An exotic atom with two τ⁻, one p̄ and one μ⁻ around a charge 10

Two τ⁻, one p̄ and one μ⁻, with masses rounded to 17, 9 and 1, move in the continuum around a fixed point charge, with Coulomb forces alone: H = Σ (pᵢ²/(2mᵢ) − 10/rᵢ) + Σ 1/rᵢⱼ. The τ⁻ are spin-½ fermions. Bound the lowest energy E.

Final and intermediate bounds are rounded outwards (lower ones down, upper ones up). Gaps come from the printed bounds.

1. No repulsion. The 1s orbitals have exponents 170, 90 and 10 and energies −850, −450 and −50, so E ≥ −2·850 − 450 − 50 = −2200.

2. Pair projections. By Cauchy–Schwarz, 1/rᵢⱼ is at least 1/⟨rᵢⱼ⟩ times the projector on both being in 1s. For 1s exponents a and b, ⟨r⟩ = 3/(2a) + 3/(2b) − (3a² + 7ab + 3b²)/(2(a + b)³). With lengths in units of 1/10:
τ⁻τ⁻: ⟨r⟩ = 35/(16·17) ≤ 0.1287, and 10/0.1287 ≥ 77.70
τ⁻p̄: ⟨r⟩ = 3/34 + 3/18 − (3·17² + 7·17·9 + 3·9²)/(2·26³) ≤ 0.1929, and 10/0.1929 ≥ 51.84
τ⁻μ⁻: ⟨r⟩ = 3/34 + 3/2 − (3·17² + 7·17 + 3·1²)/(2·18³) ≤ 1.504, and 10/1.504 ≥ 6.64
p̄μ⁻: ⟨r⟩ = 3/18 + 3/2 − (3·9² + 7·9 + 3·1²)/(2·10³) ≤ 1.513, and 10/1.513 ≥ 6.60
Leaving 1s costs at least 637.5 for τ⁻, 337.5 for p̄ and 37.5 for μ⁻. The projectors commute, so it's enough to list the extra energy by how many of each species stay in 1s:
(2, 1, 1): 77.70 + 2·51.84 + 2·6.64 + 6.60 = 201.26
(2, 1, 0): 37.5 + 77.70 + 2·51.84 = 218.88
(2, 0, 1): 337.5 + 77.70 + 2·6.64 = 428.48
(1, 1, 1): 637.5 + 51.84 + 6.64 + 6.60 = 702.58
In all other cases the excitations alone cost more than the first row. The least is at (2, 1, 1), so E ≥ −2200 + 201.26 ≥ −1998.8.

3. A trial state. The orbital e^(−ar) has ⟨p²⟩ = a² and ⟨1/r⟩ = a, and repels e^(−br) by ab(a² + 3ab + b²)/(a + b)³. Use e^(−163r) for τ⁻, e^(−80r) for p̄ and e^(−7r) for μ⁻, with opposite spins for the two τ⁻.
τ⁻: 163²/34 − 10·163 ≤ −848.5
p̄: 80²/18 − 10·80 ≤ −444.4
μ⁻: 7²/2 − 10·7 = −45.5
τ⁻τ⁻: ⟨1/r⟩ = 5·163/8 ≤ 101.88
τ⁻p̄: ⟨1/r⟩ = 163·80·(163² + 3·163·80 + 80²)/243³ ≤ 65.52
τ⁻μ⁻: ⟨1/r⟩ = 163·7·(163² + 3·163·7 + 7²)/170³ ≤ 6.98
p̄μ⁻: ⟨1/r⟩ = 80·7·(80² + 3·80·7 + 7²)/87³ ≤ 6.92
E ≤ −2·848.5 − 444.4 − 45.5 + 101.88 + 2·65.52 + 2·6.98 + 6.92 = −1933.1.

Result: −1998.8 ≤ E ≤ −1933.1. The gap is 24.6% of the trial energy's rise above step 1, 266.9. The trial orbitals correspond to charges of about 9.59 for τ⁻, 8.89 for p̄ and 7.00 for μ⁻.

Second case. Two τ⁻, one p̄ and one μ⁻, with masses rounded to 17, 9 and 1, move in the continuum around a fixed point charge, with Coulomb forces alone: H = Σ (pᵢ²/(2mᵢ) − 12/rᵢ) + Σ 1/rᵢⱼ.

1. No repulsion. The 1s orbitals have exponents 204, 108 and 12 and energies −1224, −648 and −72, so E ≥ −2·1224 − 648 − 72 = −3168.

2. Pair projections. With lengths in units of 1/12:
τ⁻τ⁻: ⟨r⟩ = 35/(16·17) ≤ 0.1287, and 12/0.1287 ≥ 93.24
τ⁻p̄: ⟨r⟩ = 3/34 + 3/18 − (3·17² + 7·17·9 + 3·9²)/(2·26³) ≤ 0.1929, and 12/0.1929 ≥ 62.20
τ⁻μ⁻: ⟨r⟩ = 3/34 + 3/2 − (3·17² + 7·17 + 3·1²)/(2·18³) ≤ 1.504, and 12/1.504 ≥ 7.97
p̄μ⁻: ⟨r⟩ = 3/18 + 3/2 − (3·9² + 7·9 + 3·1²)/(2·10³) ≤ 1.513, and 12/1.513 ≥ 7.93
Leaving 1s costs at least 918 for τ⁻, 486 for p̄ and 54 for μ⁻.
(2, 1, 1): 93.24 + 2·62.20 + 2·7.97 + 7.93 = 241.51
(2, 1, 0): 54 + 93.24 + 2·62.20 = 271.64
(2, 0, 1): 486 + 93.24 + 2·7.97 = 595.18
(1, 1, 1): 918 + 62.20 + 7.97 + 7.93 = 996.1
In all other cases the excitations alone cost more than the first row. The least is at (2, 1, 1), so E ≥ −3168 + 241.51 ≥ −2926.5.

3. A trial state. Use e^(−197r) for τ⁻, e^(−100r) for p̄ and e^(−9r) for μ⁻, with opposite spins for the two τ⁻.
τ⁻: 197²/34 − 12·197 ≤ −1222.5
p̄: 100²/18 − 12·100 ≤ −644.4
μ⁻: 9²/2 − 12·9 = −67.5
τ⁻τ⁻: ⟨1/r⟩ = 5·197/8 ≤ 123.13
τ⁻p̄: ⟨1/r⟩ = 197·100·(197² + 3·197·100 + 100²)/297³ ≤ 81.15
τ⁻μ⁻: ⟨1/r⟩ = 197·9·(197² + 3·197·9 + 9²)/206³ ≤ 8.97
p̄μ⁻: ⟨1/r⟩ = 100·9·(100² + 3·100·9 + 9²)/109³ ≤ 8.89
E ≤ −2·1222.5 − 644.4 − 67.5 + 123.13 + 2·81.15 + 2·8.97 + 8.89 ≤ −2844.6.

Result: −2926.5 ≤ E ≤ −2844.6. The gap is 25.3% of the trial energy's rise above step 1, 323.4. The trial orbitals correspond to charges of about 11.6 for τ⁻, 11.1 for p̄ and 9.00 for μ⁻.

Third case. Two τ⁻, one p̄ and one μ⁻, with masses rounded to 17, 9 and 1, move in the continuum around a fixed point charge, with Coulomb forces alone: H = Σ (pᵢ²/(2mᵢ) − 30/rᵢ) + Σ 1/rᵢⱼ.

1. No repulsion. The 1s orbitals have exponents 510, 270 and 30 and energies −7650, −4050 and −450, so E ≥ −2·7650 − 4050 − 450 = −19800.

2. Pair projections. With lengths in units of 1/30:
τ⁻τ⁻: ⟨r⟩ = 35/(16·17) ≤ 0.1287, and 30/0.1287 ≥ 233.1
τ⁻p̄: ⟨r⟩ = 3/34 + 3/18 − (3·17² + 7·17·9 + 3·9²)/(2·26³) ≤ 0.1929, and 30/0.1929 ≥ 155.5
τ⁻μ⁻: ⟨r⟩ = 3/34 + 3/2 − (3·17² + 7·17 + 3·1²)/(2·18³) ≤ 1.504, and 30/1.504 ≥ 19.9
p̄μ⁻: ⟨r⟩ = 3/18 + 3/2 − (3·9² + 7·9 + 3·1²)/(2·10³) ≤ 1.513, and 30/1.513 ≥ 19.8
Leaving 1s costs at least 5737 for τ⁻, 3037 for p̄ and 337 for μ⁻.
(2, 1, 1): 233.1 + 2·155.5 + 2·19.9 + 19.8 = 603.7
(2, 1, 0): 337 + 233.1 + 2·155.5 = 881.1
(2, 0, 1): 3037 + 233.1 + 2·19.9 = 3309.9
(1, 1, 1): 5737 + 155.5 + 19.9 + 19.8 = 5932.2
In all other cases the excitations alone cost more than the first row. The least is at (2, 1, 1), so E ≥ −19800 + 603.7 ≥ −19197.

3. A trial state. Use e^(−500r) for τ⁻, e^(−260r) for p̄ and e^(−27r) for μ⁻, with opposite spins for the two τ⁻.
τ⁻: 500²/34 − 30·500 ≤ −7647
p̄: 260²/18 − 30·260 ≤ −4044
μ⁻: 27²/2 − 30·27 ≤ −445
τ⁻τ⁻: ⟨1/r⟩ = 5·500/8 = 312.5
τ⁻p̄: ⟨1/r⟩ = 500·260·(500² + 3·500·260 + 260²)/760³ ≤ 209.6
τ⁻μ⁻: ⟨1/r⟩ = 500·27·(500² + 3·500·27 + 27²)/527³ ≤ 26.9
p̄μ⁻: ⟨1/r⟩ = 260·27·(260² + 3·260·27 + 27²)/287³ ≤ 26.6
E ≤ −2·7647 − 4044 − 445 + 312.5 + 2·209.6 + 2·26.9 + 26.6 ≤ −18970.

Result: −19197 ≤ E ≤ −18970. The gap is 27.3% of the trial energy's rise above step 1, 830. The trial orbitals correspond to charges of about 29.4 for τ⁻, 28.9 for p̄ and 27.0 for μ⁻.